Ising model on the hexagonal lattice of chains, with J₁, J₂, J₃, J₄ and J₆

The infinite hexagonal lattice of chains consists of the integer points (x, y, z), with metric R² = 3x² + 3xy + 3y² + 2z². Each site has a spin σ = ±1, and H = Σ J σᵢσⱼ, counting each pair once, with couplings labelled by symmetry class.

class | R² | example | pairs per site
1 | 2 | (0,0,0) to (0,0,1) | 1
2 | 3 | (0,0,0) to (1,0,0) | 3
3 | 5 | (0,0,0) to (1,0,1) | 6
4 | 8 | (0,0,0) to (0,0,2) | 1
6 | 11 | (0,0,0) to (1,0,2), Δz = ±2 | 6

Bound the ground-state energy per site, E₀, for (J₁, J₂, J₃, J₄, J₆) = (−8, 3, 9, 6, 4), (−6, 5, −1, 2, −2), (12, 6, −1, 10, −8), (6, 4, 1, −1, −1) and (5, 3, −4, 3, 1).

With spatial averages C = ⟨σᵢσⱼ⟩, the energy per site is E = J₁C₁ + 3J₂C₂ + 6J₃C₃ + J₄C₄ + 6J₆C₆. An inequality that holds in every state of a small cluster can be averaged over all the cluster's symmetry images. That makes it a linear constraint on these moments in any configuration, periodic or not. Below, a, b, c, … are the values on a cluster's sites, in order, and brackets give the classes of their pairs. Each step adds a constraint that the last optimum violates, and minimizes E again. The steps were picked from a wider search, with the final certificate known.

For (−8, 3, 9, 6, 4), E = −8C₁ + 9C₂ + 54C₃ + 6C₄ + 24C₆. Term by term, E ≥ −101 at the moments (C₁, C₂, C₃, C₄, C₆) = (1, −1, −1, −1, −1).
On the triangle a (0,0,0), b (0,1,1), c (1,0,2) [ab, bc in class 3; ac in 6], ⟨(a+b+c)²⟩ = 3 + 4C₃ + 2C₆ ≥ 1, as the sum is odd, so L₁ = 1 + 2C₃ + C₆ ≥ 0. It was −2 at the last optimum; now linear programming gives E ≥ −53 at (1, −1, −1, −1, 1).
On the straight row a (0,0,0), b (0,0,1), c (0,0,2) [ab, bc in 1; ac in 4], (a−b+c)² ≥ 1 gives L₂ = 1 − 2C₁ + C₄ ≥ 0. It was −2; now E ≥ −45 at (0, −1, −1, −1, 1).
On (0,0,0), (0,1,0), (1,0,1) [ab in 2; ac, bc in 3], (a+b+c)² ≥ 1 gives L₃ = 1 + C₂ + 2C₃ ≥ 0. It was −2; now E ≥ −39 at (0, −1, 0, −1, −1).
On (0,0,0), (0,1,0), (1,0,2) [ab in 2; ac, bc in 6], (a+b+c)² ≥ 1 gives L₄ = 1 + C₂ + 2C₆ ≥ 0. It was −2; now E ≥ −35 at (0, −1/3, −1/3, −1, −1/3).
On (0,0,0), (1,0,1), (0,0,2) [ab, bc in 3; ac in 4], (a+b+c)² ≥ 1 gives L₅ = 1 + 2C₃ + C₄ ≥ 0. It was −2/3; now E ≥ −101/3 at (1/3, −1/3, −1/3, −1/3, −1/3).
On a (0,0,0), b (1,0,0), c (0,1,1), d (0,0,2), e (1,0,2) [ab, de in 2; ac, bc, cd, ce in 3; ad, be in 4; ae, bd in 6], ⟨(a+b+c+d+e)²⟩ = 5 + 4C₂ + 8C₃ + 4C₄ + 4C₆ ≥ 1, so L₆ = 1 + C₂ + 2C₃ + C₄ + C₆ ≥ 0. It was −2/3; now E ≥ −97/3 at (2/3, −1/3, −1/3, 1/3, −1/3).
The certificate is E + 97/3 = (58/3)L₁ + 4L₂ + (17/3)L₃ + (4/3)L₄ + 2L₆, in which no term is negative. From above, a search of periodic cells suggests σ = −1 only where 4x − 4y + 3z ≡ 0, 1, 3, 4, 7, 10 mod 12 (12-site cell). Per cell 2 of 12, 24 of 36, 48 of 72, 4 of 12 and 48 of 72 pairs are antiparallel, which matches the optimum, so E₀ = −97/3.
Relative to the ordering energy (a uniformly random configuration’s energy minus this one’s), 97/3, the gap went 212%, 64%, 39%, 21%, 8.2%, 4.1%, 0, and dropping one constraint reopens it to 120% (L₁), 8.2% (L₂), 27% (L₃), 8.2% (L₄) or 4.1% (L₆). For general couplings the multipliers are (12J₃ + 12J₆ − J₁ − 12J₂ − 2J₄)/6 on L₁, −J₁/2 on L₂, (6J₂ + 3J₃ − J₁ − 2J₄ − 6J₆)/3 on L₃, (6J₂ + 12J₆ − J₁ − 6J₃ − 2J₄)/6 on L₄ and (J₁ + 2J₄)/2 on L₆. Varying J₄ alone, the proof holds for 4 ≤ J₄ ≤ 10. Below 4 the structure is beaten by σ = −1 only where y ≡ 0 mod 2 (2-site cell), with moments (1, −1/3, −1/3, 1, −1/3).

For (−6, 5, −1, 2, −2), E = −6C₁ + 15C₂ − 6C₃ + 2C₄ − 12C₆. With L₁ to L₆, E ≥ −37 at (1, −1, 1, 1, 1).
On the sites of L₄, (a+b−c)² ≥ 1 gives L₇ = 1 + C₂ − 2C₆ ≥ 0. It was −2; now E ≥ −25 at (1, −1, 1, 1, 0).
On (0,0,0), (1,0,0), (0,0,1) [ac in 1; ab in 2; bc in 3], (a+b−c)² ≥ 1 gives L₈ = 1 − C₁ + C₂ − C₃ ≥ 0. It was −2; now E ≥ −17 at (−1/2, −1, 1/2, −1, 0).
On (0,0,0), (1,0,0), (0,1,0) [all pairs in class 2], (a+b+c)² ≥ 1 gives L₉ = 1 + 3C₂ ≥ 0. It was −2; now E ≥ −15 at (0, −1/3, 2/3, −1, 1/3).
On the sites of L₃, (a+b−c)² ≥ 1 gives L₁₀ = 1 + C₂ − 2C₃ ≥ 0. It was −2/3; now E ≥ −41/3 at (1/3, −1/3, 1/3, −1/3, 1/3).
On a (0,0,−1), b (0,0,0), c (1,0,0), d (0,1,0), e (0,0,1) [ab, be in 1; bc, bd, cd in 2; ac, ad, ce, de in 3; ae in 4], ⟨(b+c+d−a−e)²⟩ = 5 − 4C₁ + 6C₂ − 8C₃ + 2C₄ ≥ 1, so L₁₁ = 2 − 2C₁ + 3C₂ − 4C₃ + C₄ ≥ 0. It was −4/3; now E ≥ −37/3 at (2/3, −1/3, 0, 1/3, 1/3).
On a (0,0,0), b (1,0,0), c (0,1,0), d (0,0,2), e (1,0,2) [ab, ac, bc, de in 2; ad, be in 4; ae, bd, cd, ce in 6], ⟨(a+b+c−d−e)²⟩ = 5 + 8C₂ − 4C₄ − 8C₆ ≥ 1, so L₁₂ = 1 + 2C₂ − C₄ − 2C₆ ≥ 0. It was −2/3; now E ≥ −35/3 at (1/3, −1/3, 0, −1/3, 1/3).
The certificate is E + 35/3 = (3/2)L₂ + 5L₇ + (7/6)L₉ + (3/2)L₁₁ + L₁₂. Take σ = −1 only where 2x − 2y − z ≡ 0, 1 mod 6 (6-site cell). Per cell 2 of 6, 12 of 18, 18 of 36, 4 of 6 and 12 of 36 pairs are antiparallel, which matches the optimum, so E₀ = −35/3.
Relative to the ordering energy, 35/3, the gap went 217%, 114%, 46%, 29%, 17%, 5.7%, 0, and dropping one constraint reopens it to 17% (L₂), 33% (L₇), 5.0% (L₉), 17% (L₁₁) or 5.7% (L₁₂). As C₄ = −1/3 + L₇ + (1/3)L₉ − L₁₂, any configuration within ε of E₀ has −1/3 − ε ≤ C₄ ≤ −1/3 + (2/7)ε.

For (12, 6, −1, 10, −8), E = 12C₁ + 18C₂ − 6C₃ + 10C₄ − 48C₆. With L₁ to L₁₂, E ≥ −58 at (−1, 1, 1, −1, 1).
On the sites of L₂, (a+b+c)² ≥ 1 gives L₁₃ = 1 + 2C₁ + C₄ ≥ 0. It was −2; now E ≥ −46 at (0, 1, 1, −1, 1).
On (0,0,0), (1,0,0), (0,0,2) [ab in 2; ac in 4; bc in 6], (a−b+c)² ≥ 1 gives L₁₄ = 1 − C₂ + C₄ − C₆ ≥ 0. It was −2; now E ≥ −38 at (−1, 1, 1, 1, 1).
On (0,0,0), (0,0,1), (1,0,2) [ab in 1; bc in 3; ac in 6], (a+b−c)² ≥ 1 gives L₁₅ = 1 + C₁ − C₃ − C₆ ≥ 0. It was −2; now E ≥ −376/11 at (−2/11, −1/11, 4/11, −7/11, 5/11).
On the sites of L₅, (a−b+c)² ≥ 1 gives L₁₆ = 1 − 2C₃ + C₄ ≥ 0. It was −4/11; now E ≥ −67/2 at (−1/4, 0, 1/4, −1/2, 1/2).
On a (0,0,0), b (1,0,0), c (0,0,1), d (0,0,2), e (1,0,2) [ac, cd in 1; ab, de in 2; bc, ce in 3; ad, be in 4; ae, bd in 6], ⟨(a−b+c+d−e)²⟩ = 5 + 4C₁ − 4C₂ − 4C₃ + 4C₄ − 4C₆ ≥ 1, so L₁₇ = 1 + C₁ − C₂ − C₃ + C₄ − C₆ ≥ 0. It was −1/2; now E ≥ −32 at (0, −1/3, 0, −1, 1/3).
The certificate is E + 32 = (1/2)L₅ + (41/2)L₇ + (3/2)L₉ + (5/2)L₁₃ + 7L₁₇. Take σ = −1 only where 2y + z ≡ 0, 1 mod 4 (4-site cell). Per cell 2 of 4, 8 of 12, 12 of 24, 4 of 4 and 8 of 24 pairs are antiparallel, which matches the optimum, so E₀ = −32.
Relative to the ordering energy, 32, the gap went 81%, 44%, 19%, 6.8%, 4.7%, 0, and dropping one constraint reopens it to 28% (L₇), 10% (L₁₃) or 4.7% (L₁₇). Dropping just L₅ or L₉ costs nothing. The simpler choice of σ = +1 only where x − y − z ≡ 0 mod 3 (3-site cell) has moments (−1/3, −1/3, 1/3, −1/3, 1/3), so the certificate's nonzero term is L₅ = 4/3, and it lies (1/2)·(4/3) = 2/3 above the lower bound.

For (6, 4, 1, −1, −1), E = 6C₁ + 12C₂ + 6C₃ − C₄ − 6C₆. With L₁ to L₁₇, E ≥ −11 at (−1, −1/3, −1/3, 1, −1/3).
On the sites of L₈, (a+b+c)² ≥ 1 gives L₁₈ = 1 + C₁ + C₂ + C₃ ≥ 0. It was −2/3; now E ≥ −29/3 at (−1/3, −1/3, −1/3, −1/3, 1/3).
On a (0,0,0), b (1,0,0), c (0,1,0), d (0,0,1), e (1,0,1) [ad, be in 1; ab, ac, bc, de in 2; ae, bd, cd, ce in 3], ⟨(a+b+c+d+e)²⟩ = 5 + 4C₁ + 8C₂ + 8C₃ ≥ 1, so L₁₉ = 1 + C₁ + 2C₂ + 2C₃ ≥ 0. It was −2/3; now E ≥ −23/3 at (−1/3, −1/3, 0, −1/3, 1/3).
The certificate is E + 23/3 = (1/2)L₇ + (1/6)L₉ + (5/2)L₁₂ + (3/2)L₁₃ + 3L₁₉. Take σ = −1 only where 2x − 2y − z ≡ 0, 1, 3 mod 6 (6-site cell). Per cell 4 of 6, 12 of 18, 18 of 36, 4 of 6 and 12 of 36 pairs are antiparallel, which matches the optimum, so E₀ = −23/3.
Relative to the ordering energy, 23/3, the gap went 43%, 26%, 0, and dropping one constraint reopens it to 2.9% (L₇), 1.1% (L₉), 26% (L₁₂), 8.7% (L₁₃) or 26% (L₁₉). For general couplings the multipliers are (3J₃ + 2J₄ − J₁ − 6J₆)/2 on L₇, (6J₂ + 2J₄ + 6J₆ − J₁ − 9J₃)/6 on L₉, (J₁ − 3J₃ − 2J₄)/2 on L₁₂, (J₁ − 3J₃)/2 on L₁₃ and 3J₃ on L₁₉. Varying J₂ alone, the proof holds for J₂ ≥ 23/6. Below 23/6 the structure is beaten by σ = −1 only where z ≡ 0 mod 2 (2-site cell), with moments (−1, 1, −1, 1, 1).

For (5, 3, −4, 3, 1), E = 5C₁ + 9C₂ − 24C₃ + 3C₄ + 6C₆. With L₁ to L₁₉, E ≥ −23 at (−1, 1, 1, 1, −1).
On the sites of L₁, (a−b+c)² ≥ 1 gives L₂₀ = 1 − 2C₃ + C₆ ≥ 0. It was −2; now E ≥ −47/3 at (−1/3, −1/3, 1/3, −1/3, −1/3).
On the sites of L₁₂, ⟨(a+b+c+d+e)²⟩ = 5 + 8C₂ + 4C₄ + 8C₆ ≥ 1, so L₂₁ = 1 + 2C₂ + C₄ + 2C₆ ≥ 0. It was −2/3; now E ≥ −46/3 at (−2/3, −1/3, 1/3, 1/3, −1/3).
The certificate is E + 46/3 = (1/3)L₉ + 7L₁₀ + (5/2)L₁₃ + 5L₂₀ + (1/2)L₂₁. Take σ = −1 only where 4x − 4y + 3z ≡ 0, 1, 2, 5, 6, 7 mod 12 (12-site cell). Per cell 10 of 12, 24 of 36, 24 of 72, 4 of 12 and 48 of 72 pairs are antiparallel, which matches the optimum, so E₀ = −46/3.
Relative to the ordering energy, 46/3, the gap went 50%, 2.2%, 0, and dropping one constraint reopens it to 14% (L₁₀), 12% (L₁₃), 50% (L₂₀) or 2.2% (L₂₁). Dropping just L₉ costs nothing. The simpler choice of σ = −1 only where y + z ≡ 0 mod 2 (2-site cell) has moments (−1, −1/3, 1/3, 1, −1/3), so the certificate's nonzero term is L₂₁ = 2/3, and it lies (1/2)·(2/3) = 1/3 above the lower bound.

The searches whose results were kept took 1 s.